Raising a lower bound with T1 and T2 operators, a few at a time: one C–N π bond and one N–O σ bond of formaldonitrone with its N–O bond stretched to 1.65 Å

Formaldonitrone (CH₃NO, SMILES C=[NH+][O-]), with its N–O bond stretched from 1.24 to 1.65 Å. Bond lengths in Å: C–N 1.29. We keep 4 electrons in 4 atom-centred combinations of RHF/def2-SVP orbitals, and freeze the other 20. They are 1 = sp(N→O), 2 = p(O→N), 3 = pz(C), 4 = pz(N).

Let a_p and b_p remove an up and a down electron from orbital p, and E_pq = a_p†a_q + b_p†b_q. Then H = Σ h_pq E_pq + ½ Σ (pq|rs) (E_pq E_rs − δ_qr E_ps) is defined by these rounded integrals, with h_pq = h_qp and (pq|rs) = (qp|rs) = (rs|pq). Any others are set to zero. That can drop small repulsion integrals. With that and the rounding, this H is only a model of the active space. Energies are in millihartree.
h11 = −2327, h22 = −1351, h33 = −1344, h44 = −2062, h12 = −289, h34 = −130
(11|11) = 868, (11|22) = 431, (11|33) = 321, (11|44) = 680, (22|22) = 853, (22|33) = 212, (22|44) = 333, (33|33) = 602, (33|44) = 353, (44|44) = 727
(12|12) = 11, (13|13) = 2, (14|14) = 76, (24|24) = 2, (34|34) = 6
(11|12) = 12, (11|34) = −19, (22|12) = −17, (22|34) = −9, (33|34) = −7, (44|34) = −12
(13|14) = −7, (14|23) = 2, (14|24) = 4

E₀ is the lowest energy of this finite-basis H for N↑ = 2 up and N↓ = 2 down electrons. Write u_p = a_p†a_p and d_p = b_p†b_p for the occupations. ⟨H⟩ is linear in the moments, the expectation values of normal-ordered products, which make up the reduced density matrices (RDMs). As H is real, we can take the state to be real, so that a product and its adjoint have the same moment. We also average every state over exchanging up and down, so that ⟨d1⟩ = ⟨u1⟩ and so on. Minimizing ⟨H⟩ over all values of the moments that meet a chosen set of necessary conditions is a semidefinite program, and gives a lower bound (the variational 2-RDM method, or bootstrap).

The N-representability conditions that we impose are:
- Sum rules: ⟨(N↑ − 2)X⟩ = ⟨(N↓ − 2)X⟩ = 0, where X is 1, a_p†a_q or b_p†b_q.
- The square O†O has ⟨O†O⟩ ≥ 0 for every real combination O of the operators in a chosen basis, so that their moment matrix ⟨A†B⟩ is positive semidefinite. It has a block for each way of changing N↑ and N↓, up to exchanging them: a†a (with b†b and 1), a†b, aa, ba, a†a†, a†b†, a and a†. Complete blocks give the P (pair), Q (hole pair) and G (particle–hole) conditions.

For a cubic operator O, the three-body terms cancel in the anticommutator {O†, O} = O†O + OO†, which we take as its square. So ⟨{O†, O}⟩ ≥ 0 is one more condition on the same moments (Erdahl). Cubic operators in the basis get blocks of their own, with entries ⟨{A†, B}⟩. The blocks are a†aa (with b†ba) and b†aa, which if complete give the T2 condition, and aaa and baa, which give T1. As in the T2′ condition, block a†aa can also take linear operators L′ and L″, through ⟨(O + L′)†(O + L′) + (O + L″)(O + L″)†⟩ ≥ 0.

This H is small enough to diagonalize, so we do that first. To make a trial state, we take the main kets of the exact lowest state, and optimize and round their amplitudes. This trial state, which we don't normalize, gives an upper bound. In its kets, pq creates the singlet pair a_p†b_q† + a_q†b_p†, and pp creates a_p†b_p†.
ψ = 200|11 34⟩ + 154|11 44⟩ + 148|12 34⟩ + 130|12 44⟩ + 110|11 33⟩ + 65|12 33⟩ + 61|22 44⟩ + 57|22 34⟩ + 23|22 33⟩ + 12|14 23⟩ − 8|33 44⟩
Its energy is U ≈ −5528.045, and its correlation energy, counted from the determinant of its most occupied natural orbitals, is 54. The orbitals hold 1.42, 0.58, 0.84 and 1.16 electrons. By the gap we mean U minus the lower bound, and by a gain or loss a rise or fall of the lower bound. We also use E₀ to judge our progress and decide when to stop.

We start with every linear and quadratic operator in the basis. The bound is then −5530.389.

At each step we look for single operators or small groups that would rule out the current minimizer, and shortlist them, mainly by cheap estimates that use ψ. We try each candidate by solving again, and keep the one that raises the bound most per operator. Those that we show or work through are picked afterwards: the winner, and a sample that favours large gains and violations. Choices are made before rounding, and ties or very near ties are broken arbitrarily. Gains, losses and computed bounds follow from the rounded gaps, so a very small gain or loss shows as zero. Moments, matrix entries, weights and other diagnostics are each rounded from unrounded values, so they can disagree in the last digits, or show as zero when small. Numbers are computed in floating point unless they are called proved. Proved bounds are rounded outwards, and the windows between them come from the printed numbers, as do percentages. By the minimizer we mean the optimal moments, taken near their analytic centre if they aren't unique.

In tables, O combines the new operators, and perhaps some already in the basis, so that its square has a negative average at the minimizer.

Steps 1 and 2, showing only what we keep:
step | gap | add | O | ⟨{O†, O}⟩ | in ψ | gain
1 | 2.344 | b1†a4a2, b3†a2a1 | b3†a2a1 − 0.07 b1†a4a2 | −0.0010 | 0.00052 | 0.546
2 | 1.798 | b4†a4a3 | b4†a4a3 − 0.8 b3†a2a1 + 0.06 b1†a4a2 | −0.00065 | 0.00057 | 0.228

The dual solution is a certificate: it writes ⟨H⟩ as the bound plus nonnegative terms, such as weighted squares. A term's slack is its value in ψ, so the slacks add up to the gap and show where the bound, or ψ, falls short. In a tight certificate, an operator's square can therefore have a large weight only if the operator nearly annihilates ψ. A certificate's split into squares isn't unique, so squares that we quote in different places can come from different splits.

Step 3. The gap is 1.570. We try 23 candidates, and show 8.
Slack in each block or other part of the certificate, leaving out any that rounds to zero: a†a 1.04, a†b 0.17, aa 0.02, ba 0.07, a†a† 0.02, a†b† 0.18, b†aa 0.07.
Terms with most slack, taking at most one from each block: the square of a2†a3 + b2†b3 − 0.99 a4†a1 − 0.99 b4†b1 + … with weight 11 has 0.41; the square of a1†b1† + 0.78 a4†b4† − 0.29 a2†b2† − 0.22 a3†b3† + … with weight 73 has 0.13.
(a) The minimizer has ⟨a1†b4†b1a4⟩ = −0.018 (−0.013 in ψ; coefficient 152 in ⟨H⟩, counting every term with this moment). For A = b4†a4a3, B = b1†a3a1 and C = b1†a4a2,
⟨{A†, A}⟩ = ⟨u4⟩ + ⟨u3u4⟩ − ⟨u3d4⟩ − ⟨u4d4⟩ = 0.0008
⟨{A†, B}⟩ = ⟨a1†b4†b1a4⟩ = −0.0175, ⟨{B†, B}⟩ = ⟨u1⟩ + ⟨u1u3⟩ − ⟨u1d1⟩ − ⟨u1d3⟩ = 0.233
⟨{A†, C}⟩ = −⟨a1†b3†b2a4⟩ = −0.0100, ⟨{B†, C}⟩ = ⟨a1†a3†a4a2⟩ = 0.215, ⟨{C†, C}⟩ = ⟨u1⟩ − ⟨u1d2⟩ − ⟨u1d4⟩ + ⟨u2u4⟩ = 0.237
So O = A + 0.2B − 0.14C has ⟨{O†, O}⟩ = −0.0015, against 0.00029 in ψ.
Adding b1†a3a1 gains 0.275.
(b) The minimizer has ⟨a1†b2†b1a2⟩ = 0.2477 (0.2456 in ψ; coefficient 22 in ⟨H⟩). For A = b2a3a1 and B = b1a3a2,
⟨{A†, A}⟩ = 1 − ⟨u1⟩ − ⟨u2⟩ − ⟨u3⟩ + ⟨u1u3⟩ + ⟨u1d2⟩ + ⟨u2d3⟩ = 0.2334
⟨{A†, B}⟩ = ⟨a1†b2†b1a2⟩ = 0.24773, ⟨{B†, B}⟩ = 1 − ⟨u1⟩ − ⟨u2⟩ − ⟨u3⟩ + ⟨u1d2⟩ + ⟨u1d3⟩ + ⟨u2u3⟩ = 0.2621
So O = A − 0.94B has ⟨{O†, O}⟩ = −0.00074, against 0.00038 in ψ.
Adding b2a3a1 and b1a3a2 gains 0.086, though neither helps alone.
Gains from other candidates: b1†a2a1 and b4†a4a2 → 0.043; b1†a3a1, b2†a3a2 and b2†a4a2 → 0.557; b2†a3a2 → 0.083; b3a2a1 and b1a3a2 → 0.109; b4a2a1, b1a3a1 and b1a4a2 → 0.271; b4a3a1, b4a4a2 and b1a4a3 → 0.133.
We keep b1†a3a1, which takes two electrons from sp(N→O) and pz(C) and puts one into sp(N→O). The new certificate has b1†a3a1 in the square of b4†a4a3 + 0.24 b3†a2a1 + 0.17 b1†a3a1 − 0.13 b1†a4a2, with weight 411, and its cross terms with b1†a3a1 supply 139 of the coefficient 152 of ⟨a1†b4†b1a4⟩ in ⟨H⟩.

Step 4. The gap is 1.295. We try 22 candidates, and show 9.
(a) The minimizer has ⟨a1†b2†b3a3⟩ = −0.0062 (−0.0042 in ψ; coefficient 0 in ⟨H⟩). For A = b2a2a1, B = b3a3a2 and C = b3a4a1,
⟨{A†, A}⟩ = 1 − ⟨u1⟩ − 2⟨u2⟩ + ⟨u1u2⟩ + ⟨u1d2⟩ + ⟨u2d2⟩ = −0.00017
⟨{A†, B}⟩ = −⟨a1†b2†b3a3⟩ = 0.0062, ⟨{B†, B}⟩ = 1 − ⟨u2⟩ − 2⟨u3⟩ + ⟨u2u3⟩ + ⟨u2d3⟩ + ⟨u3d3⟩ = 0.179
⟨{A†, C}⟩ = ⟨a2†b2†b4a3⟩ = −0.0014, ⟨{B†, C}⟩ = ⟨a1†a4†a3a2⟩ = 0.186, ⟨{C†, C}⟩ = 1 − ⟨u1⟩ − ⟨u3⟩ − ⟨u4⟩ + ⟨u1u4⟩ + ⟨u1d3⟩ + ⟨u3d4⟩ = 0.35
So O = A − 0.1B + 0.05C has ⟨{O†, O}⟩ = −0.00075, against 0.00043 in ψ.
Adding b2a2a1, b3a4a1 and b3a3a2 gains 0.313, and separately they gain 0.024, 0.000 and 0.000.
(b) The minimizer has ⟨u2d4⟩ = 0.1864 (0.1837 in ψ) and ⟨u1d3⟩ = 0.3163 (0.3135 in ψ). For A = b4†a2a1 and B = b3†a2a1,
⟨{A†, A}⟩ = ⟨u4⟩ + ⟨u1u2⟩ − ⟨u1d4⟩ − ⟨u2d4⟩ = −0.0001
⟨{A†, B}⟩ = ⟨a3†a4⟩ − ⟨d1a3†a4⟩ − ⟨d2a3†a4⟩ = −0.00067, ⟨{B†, B}⟩ = ⟨u3⟩ + ⟨u1u2⟩ − ⟨u1d3⟩ − ⟨u2d3⟩ = 0.0005
So O = A + 0.6B has ⟨{O†, O}⟩ = −0.00072, against 0.00035 in ψ.
Adding b4†a2a1 gains 0.281.
Gains from other candidates: b1†a3a2 → 0.061; b1†a3a2, b2†a3a1 and b2†a4a2 → 0.379; b2†a4a1 and b2†a4a2 → 0.243; b2†a3a2 → 0.133; b2†a4a2 → 0.110; b2†a4a3 and b3†a3a1 → 0.163; b2a4a1 and b4a4a3 → 0.216.
We keep b4†a2a1, which takes two electrons from sp(N→O) and p(O→N) and puts one into pz(N). The new certificate has b4†a2a1 in the square of b4†a2a1 + 0.1 b3†a2a1 + 0.05 b1†a3a1 + …, with weight 566.

Step 5. The gap is 1.014. We try 23 candidates, and show 7.
Slack by part: a†a 0.58, a†b 0.06, ba 0.05, a†b† 0.07, b†aa 0.25.
Terms with most slack: the square of u4 + d4 + 0.68 u1 − 2.02 + … with weight 399 has 0.34; the square of b4†a2a1 + 0.73 b4†a4a3 − 0.16 b3†a2a1 + 0.15 b1†a3a1 + … with weight 385 has 0.17; the square of a1†b1† + 0.58 a4†b4† + 0.18 a1†b2† + 0.18 a2†b1† + … with weight 129 has 0.07.
(a) The minimizer has ⟨u2d2⟩ = 0.04270 (0.04300 in ψ). For A = b2a2a1 and B = b3a3a2,
⟨{A†, A}⟩ = 1 − ⟨u1⟩ − 2⟨u2⟩ + ⟨u1u2⟩ + ⟨u1d2⟩ + ⟨u2d2⟩ = −0.00001
⟨{A†, B}⟩ = −⟨a1†b2†b3a3⟩ = 0.0065, ⟨{B†, B}⟩ = 1 − ⟨u2⟩ − 2⟨u3⟩ + ⟨u2u3⟩ + ⟨u2d3⟩ + ⟨u3d3⟩ = 0.18
So O = A − 0.04B has ⟨{O†, O}⟩ = −0.00024, against 0.00021 in ψ.
Adding b2a2a1 and b3a3a2 gains 0.013, though neither helps alone.
(b) The minimizer has ⟨u2d4⟩ = 0.1861 (0.1837 in ψ). For A = b4†a2a1, B = b1†a3a1, C = b1†a4a2 and D = b1†a3a2,
⟨{A†, A}⟩ = ⟨u4⟩ + ⟨u1u2⟩ − ⟨u1d4⟩ − ⟨u2d4⟩ = 0.00026
⟨{A†, B}⟩ = −⟨a1†b2†b3a4⟩ = −0.0076, ⟨{B†, B}⟩ = ⟨u1⟩ + ⟨u1u3⟩ − ⟨u1d1⟩ − ⟨u1d3⟩ = 0.229
⟨{A†, C}⟩ = ⟨a1†b1†b4a4⟩ = −0.0066, ⟨{B†, C}⟩ = ⟨a1†a3†a4a2⟩ = 0.215, ⟨{C†, C}⟩ = ⟨u1⟩ − ⟨u1d2⟩ − ⟨u1d4⟩ + ⟨u2u4⟩ = 0.239
⟨{A†, D}⟩ = ⟨a1†b1†b4a3⟩ = 0.0099, ⟨{B†, D}⟩ = −⟨d1a1†a2⟩ + ⟨u3a1†a2⟩ = −0.152, ⟨{C†, D}⟩ = −⟨d1a3†a4⟩ + ⟨u2a3†a4⟩ = −0.194, ⟨{D†, D}⟩ = ⟨u1⟩ − ⟨u1d2⟩ − ⟨u1d3⟩ + ⟨u2u3⟩ = 0.268
So O = A + 0.1B − 0.1C − 0.06D has ⟨{O†, O}⟩ = −0.00029, against 0.00026 in ψ.
Adding b1†a3a2 gains 0.174.
Gains from other candidates: b1†a4a1 and b2†a4a1 → 0.273; b1†a3a2 and b2†a3a1 → 0.213; b2†a4a1 → 0.138; b2†a4a1 and b2†a4a2 → 0.215; b1a4a1, b1a3a2 and b4a4a3 → 0.128.
We keep b1†a3a2, which takes two electrons from p(O→N) and pz(C) and puts one into sp(N→O).

Step 6. The gap is 0.840. We try 22 candidates, and show 6.
The minimizer has ⟨u1d3⟩ = 0.3165 (0.3135 in ψ) and ⟨a2†b2†b3a3⟩ = −0.0044 (−0.0020 in ψ; coefficient 0 in ⟨H⟩). For A = b3†a2a1, B = b1†a3a1, C = b1†a3a2 and D = b2†a3a1,
⟨{A†, A}⟩ = ⟨u3⟩ + ⟨u1u2⟩ − ⟨u1d3⟩ − ⟨u2d3⟩ = 0.00029
⟨{A†, B}⟩ = −⟨a1†b2†b3a3⟩ = 0.0047, ⟨{B†, B}⟩ = ⟨u1⟩ + ⟨u1u3⟩ − ⟨u1d1⟩ − ⟨u1d3⟩ = 0.2292
⟨{A†, C}⟩ = ⟨a1†b1†b3a3⟩ = −0.0060, ⟨{B†, C}⟩ = −⟨d1a1†a2⟩ + ⟨u3a1†a2⟩ = −0.1515, ⟨{C†, C}⟩ = ⟨u1⟩ − ⟨u1d2⟩ − ⟨u1d3⟩ + ⟨u2u3⟩ = 0.2673
⟨{A†, D}⟩ = −⟨a2†b2†b3a3⟩ = 0.0044, ⟨{B†, D}⟩ = ⟨a1†a2⟩ − ⟨d1a1†a2⟩ − ⟨d3a1†a2⟩ = −0.0742, ⟨{C†, D}⟩ = −⟨a1†b1†b2a2⟩ = −0.1388, ⟨{D†, D}⟩ = ⟨u2⟩ + ⟨u1u3⟩ − ⟨u1d2⟩ − ⟨u2d3⟩ = 0.2391
So O = A − 0.4B − 0.4C − 0.4D has ⟨{O†, O}⟩ = −0.0011, against 0.00056 in ψ.
Adding b2†a3a1 gains 0.039.
Other candidates:
add | O | ⟨{O†, O}⟩ | in ψ | gain
b1†a4a1 | b3†a2a1 + b4†a2a1 − 0.12 b1†a3a2 + 0.1 b1†a4a1 − 0.07 b1†a3a1 | −0.00036 | 0.00030 | 0.084
b2†a3a2 | b1†a3a1 + 0.83 b2†a3a2 − 0.1 b1†a4a2 | −0.00078 | 0.00035 | 0.108
b2†a4a2 | b3†a2a1 − 0.08 b2†a4a2 − 0.07 b1†a3a2 − 0.06 b1†a3a1 | −0.00014 | 0.00013 | 0.091
b2†a4a3, b3†a3a1 | b2†a4a3 − 0.02 b3†a3a1 | −0.00031 | 0.00021 | 0.024
b2a2a1, b2a4a3 | b2a2a1 − 0.3 b2a4a3 | −0.00032 | 0.00013 | 0.035
We keep b2†a3a2, which takes two electrons from p(O→N) and pz(C) and puts one into p(O→N). To see why b1†a3a1 and b2†a3a2 go together, note that (b1†a3a1)†|12 34⟩ = −(b2†a3a2)†|12 34⟩ and (b1†a3a1)†|14 23⟩ = (b2†a3a2)†|12 34⟩. In ψ, |12 34⟩ and |14 23⟩ have amplitudes 148 and 12, so they cancel in the adjoint of b1†a3a1 + 0.92 b2†a3a2. Its square averages to 0.0005 in ψ, against 0.23 for b1†a3a1 alone. The new certificate has b2†a3a2 in the square of b1†a3a1 + 0.86 b2†a3a2 − 0.12 b1†a4a2 + 0.09 b3†a2a1 + …, with weight 258.

Step 7. The gap is 0.732. We try 22 candidates.
Terms with most slack: the square of u4 + d4 + 0.79 u1 − 1.99 + … with weight 288 has 0.32; the square of a1†b1† + 0.57 a4†b4† + 0.17 a1†b2† + 0.17 a2†b1† + … with weight 153 has 0.07.
As a check, we then solve for each operator not yet in block b†aa, with these gains: b1†a2a1 → 0.000; b1†a4a1 → 0.060; b1†a4a3 → 0.000; b2†a2a1 → 0.000; b2†a3a1 → 0.025; b2†a4a1 → 0.036; b2†a4a2 → 0.059; b2†a4a3 → 0.000; b3†a3a1 → 0.000; b3†a4a1 → 0.000; b3†a3a2 → 0.000; b3†a4a2 → 0.000; b3†a4a3 → 0.026; b4†a3a1 → 0.000; b4†a4a1 → 0.000; b4†a3a2 → 0.000; b4†a4a2 → 0.000.
The best of these is also the best of our candidates. We keep b1†a4a1, which takes two electrons from sp(N→O) and pz(N) and puts one into sp(N→O). The new certificate has b1†a4a1 in the square of b4†a2a1 − 0.65 b4†a4a3 + 0.62 b3†a2a1 + 0.04 b1†a4a1 + …, with weight 354.

Step 8. The gap is 0.672. We try 17 candidates, and show 7.
Slack by part: a†a 0.52, a†b 0.04, ba 0.03, a†b† 0.05, b†aa 0.03.
add | O | ⟨{O†, O}⟩ | in ψ | gain
b2†a3a1 | b2†a3a1 + 0.9 b4†a2a1 − 0.8 b2†a3a2 + 0.7 b1†a3a2 + 0.35 b1†a4a1 | −0.0018 | 0.00069 | 0.078
b2†a4a1 | b4†a2a1 + 0.43 b2†a4a1 + 0.4 b1†a4a1 + 0.4 b1†a4a2 | −0.0011 | 0.00053 | 0.125
b3†a4a3 | b3†a4a3 + 0.5 b2†a3a2 + 0.46 b1†a3a1 + 0.14 b1†a4a1 − 0.1 b1†a3a2 | −0.00038 | 0.000073 | 0.026
b2a2a1, b3a3a2 | b2a2a1 − 0.02 b3a3a2 | −0.000036 | 0.00016 | 0.002
b2a2a1, b4a3a2 | b2a2a1 + 0.02 b4a3a2 | −0.000054 | 0.00021 | 0.004
b2a2a1, b4a3a2, b3a4a2 | b2a2a1 + 0.5 b4a3a2 − 0.5 b3a4a2 | −0.00025 | 0.00016 | 0.028
b2a2a1, b3a4a2 | b2a2a1 + 0.02 b3a4a2 | −0.000045 | 0.00021 | 0.003
We keep b2†a4a1, which takes two electrons from sp(N→O) and pz(N) and puts one into p(O→N). Note that b1†a4a1|12 34⟩ = −b2†a4a1|11 34⟩. These kets have amplitudes 148 and 200 in ψ, so they cancel in b1†a4a1 + 0.74 b2†a4a1. Its square averages to 0.17 in ψ, against 0.26 for b1†a4a1 alone. The new certificate has b2†a4a1 in the square of b1†a4a2 + 0.89 b1†a4a1 + 0.86 b2†a4a1 + 0.72 b4†a4a3 + …, with weight 58.

Step 9. The gap is 0.547. We try 12 candidates, and show 5.
Terms with most slack: the square of u4 + d4 + 0.69 u1 − 1.84 + … with weight 285 has 0.31.
add | O | ⟨{O†, O}⟩ | in ψ | gain
b1†a2a1, b3†a3a2, b4†a4a2 | b1†a2a1 − 0.9 b3†a3a2 − 0.9 b4†a4a2 | −0.00013 | 0.000012 | 0.001
b2†a3a1 | b2†a3a1 − 0.9 b4†a4a3 + 0.8 b1†a3a1 + 0.8 b1†a3a2 + 0.3 b1†a4a1 | −0.0020 | 0.00022 | 0.130
b2†a4a2 | b1†a4a2 − 0.8 b2†a4a2 + 0.73 b2†a4a1 − 0.36 b1†a3a1 | −0.00066 | 0.00038 | 0.078
b3†a4a3 | b3†a4a3 − 0.33 b1†a4a2 − 0.29 b2†a4a1 − 0.15 b1†a4a1 − 0.1 b1†a3a2 | −0.00019 | 0.000031 | 0.008
b4a3a1, b3a4a1, b1a4a3 | b1a4a3 + 0.9 b4a3a1 − 0.9 b3a4a1 | −0.00013 | 0.000012 | 0.001
We keep b2†a3a1, which takes two electrons from sp(N→O) and pz(C) and puts one into p(O→N). The new certificate has b2†a3a1 in the square of b2†a3a1 + 0.78 b1†a3a2 − 0.43 b2†a3a2 + 0.41 b1†a3a1 + …, with weight 329.

Step 10. The gap is 0.417. We try 13 candidates, and show 7.
Gains from some candidates: b1†a2a1, b3†a3a2 and b4†a4a2 → 0.000; b1†a2a1, b3†a4a2 and b4†a3a2 → 0.000; b2†a4a2 → 0.002; b3†a4a3 → 0.005; b2a2a1 and b4a3a2 → 0.000; b2a2a1 and b3a4a2 → 0.000; b2a2a1 and b2a4a3 → 0.004.
A larger group can help where its members can't. So when progress is slow, we may also add many of a block's operators at once, and repeatedly drop those that the certificate needs least. Of the groups along the way that are small enough for one step (never over 14) and keep over 15% of the gain that the pruning starts with, we take the one that gains most per operator. Blocks that are hardly violated or lack fewer than four operators are left out. A dash means that the operators added gain too little to be worth pruning, or that pruning left no such group. In block a†aa the pruning starts from only 64 of the missing operators.
block | lowest eigenvalue if complete | missing operators | gain from all | group left by pruning | its gain | per operator
a†aa | −0.0016 | 96 | 0.367 | – | – | –
b†aa | −0.00071 | 14 | 0.139 | b2†a4a3, b3†a4a1, b3†a3a2, b4†a3a1, b4†a4a1, b4†a3a2, b4†a4a2 | 0.106 | 0.015
baa | −0.00071 | 24 | 0.139 | b2a2a1, b4a3a1, b3a4a1, b4a4a1, b3a3a2, b4a3a2, b4a4a2 | 0.106 | 0.015
We keep b2a2a1, b4a3a1, b3a4a1, b4a4a1, b3a3a2, b4a3a2 and b4a4a2.

Step 11. The gap is 0.311. We try 10 candidates, and show 7.
Slack by part: a†a 0.175, a†b 0.007, ba 0.014, a†b† 0.088, b†aa 0.007, baa 0.020.
Terms with most slack: the square of u4 + d4 + 0.94 u1 − 2.27 + … with weight 179 has 0.17; the square of a1†b4† + a4†b1† + 0.59 a1†b3† + 0.59 a3†b1† + … with weight 37 has 0.05.
add | O | ⟨{O†, O}⟩ | in ψ | gain
b2†a4a2 | b2†a4a2 + 0.82 b1†a4a1 − 0.8 b4†a4a3 + 0.11 b1†a3a2 − 0.05 b2†a4a1 | −0.00012 | 0.000020 | 0.003
b3†a4a3 | b3†a4a3 + 0.5 b1†a4a1 + 0.5 b1†a4a2 + 0.35 b2†a4a1 − 0.26 b1†a3a1 − 0.1 b1†a3a2 | −0.00013 | 0.000012 | 0.006
b3a3a1 | b3a3a1 − 0.6 b4a4a1 − 0.5 b4a3a2 + 0.4 b4a3a1 − 0.4 b3a3a2 | −0.00013 | 0.00011 | 0.004
b3a3a1, b1a4a3 | b1a4a3 + 0.35 b3a3a1 − 0.3 b4a4a1 + 0.1 b3a3a2 | −0.00020 | 0.000037 | 0.024
b3a4a2 | b4a4a2 − 0.6 b3a3a2 − 0.5 b3a4a1 + 0.4 b4a4a1 − 0.4 b3a4a2 | −0.00010 | 0.00011 | 0.003
b1a4a3 | b1a4a3 + 0.8 b2a2a1 + 0.45 b4a4a2 − 0.23 b3a4a1 − 0.18 b3a3a2 | −0.000075 | 0.000012 | 0.013
b2a4a3 | b2a4a3 + 0.36 b4a4a2 − 0.3 b3a3a2 − 0.1 b4a4a1 | −0.00020 | 0.000024 | 0.002
We keep b1a4a3, which takes three electrons from sp(N→O), pz(C) and pz(N).

Steps 12 and 13, showing only what we keep:
step | gap | add | O | ⟨{O†, O}⟩ | in ψ | gain
12 | 0.298 | b3a3a1 | b1a4a3 + 0.6 b3a3a1 − 0.44 b4a4a1 − 0.13 b4a3a2 + 0.1 b4a3a1 | −0.00015 | 0.000033 | 0.011
13 | 0.287 | b1a2a1 | (no short one found with round coefficients and a sizeable violation) | – | – | 0.006

At step 13 we also tried adding many operators at once and pruning them, but got no better small group. With 20 operators added, the bound is −5528.326 and the gap is 0.281. We stop here, after trying two more steps and undoing them, because they gain little per operator. The first one's best candidate, b3a4a2, would gain only 0.002. Adding many operators at once and pruning them gives no better small group.

Gains from completing one block: a†aa → 0.231; b†aa → 0.003; aaa → 0.000; baa → 0.003.
Completing every cubic block would leave a gap of 0.050.

The sum-of-squares certificate for the conditions that we chose, rounded to rational numbers and verified in exact arithmetic, proves E₀ ≥ −5528.326. These are some of its main squares:
weight | operator | slack
430 | b1a4a3 + 0.33 b3a3a2 − 0.28 b4a4a2 − 0.22 b4a4a1 + … | 0.006
334 | b1†a3a1 + 0.49 b2†a3a2 − 0.36 b1†a4a2 + 0.32 b2†a3a1 + … | 0.002
234 | b3†a2a1 − 0.7 b4†a4a3 − 0.53 b4†a2a1 + 0.52 b1†a4a1 + … | 0.005
210 | b2a2a1 − 0.59 b3a3a2 − 0.56 b1a2a1 + 0.49 b3a3a1 + … | 0.012
71 | b2†a3a2 − 0.93 b2†a3a1 − 0.87 b4†a4a3 − 0.75 b1†a3a2 + … | 0.001
64 | b3a4a1 − 0.95 b4a3a1 + 0.43 b3a3a2 − 0.38 b4a4a2 + … | 0.002
Note that (b2†a3a2)†|12 34⟩ = (b1†a3a2)†|11 34⟩. These kets have amplitudes 148 and 200 in ψ, so they cancel in the adjoint of b2†a3a2 − 0.74 b1†a3a2. Its square averages to 0.17 in ψ, against 0.26 for b2†a3a2 alone.
Note that b4a3a1|11 34⟩ = b3a4a1|11 34⟩. So this ket of ψ is annihilated by b4a3a1 − b3a4a1. Its square averages to 0.0012 in ψ, against 0.32 for b4a3a1 alone.

With the trial state, we have proved −5528.326 ≤ E₀ ≤ −5528.044, a window of 0.282, or 0.52% of ψ's correlation energy. Our earlier diagonalization gave E₀ ≈ −5528.068, so the lower bound is off by 0.258 and the upper by 0.024.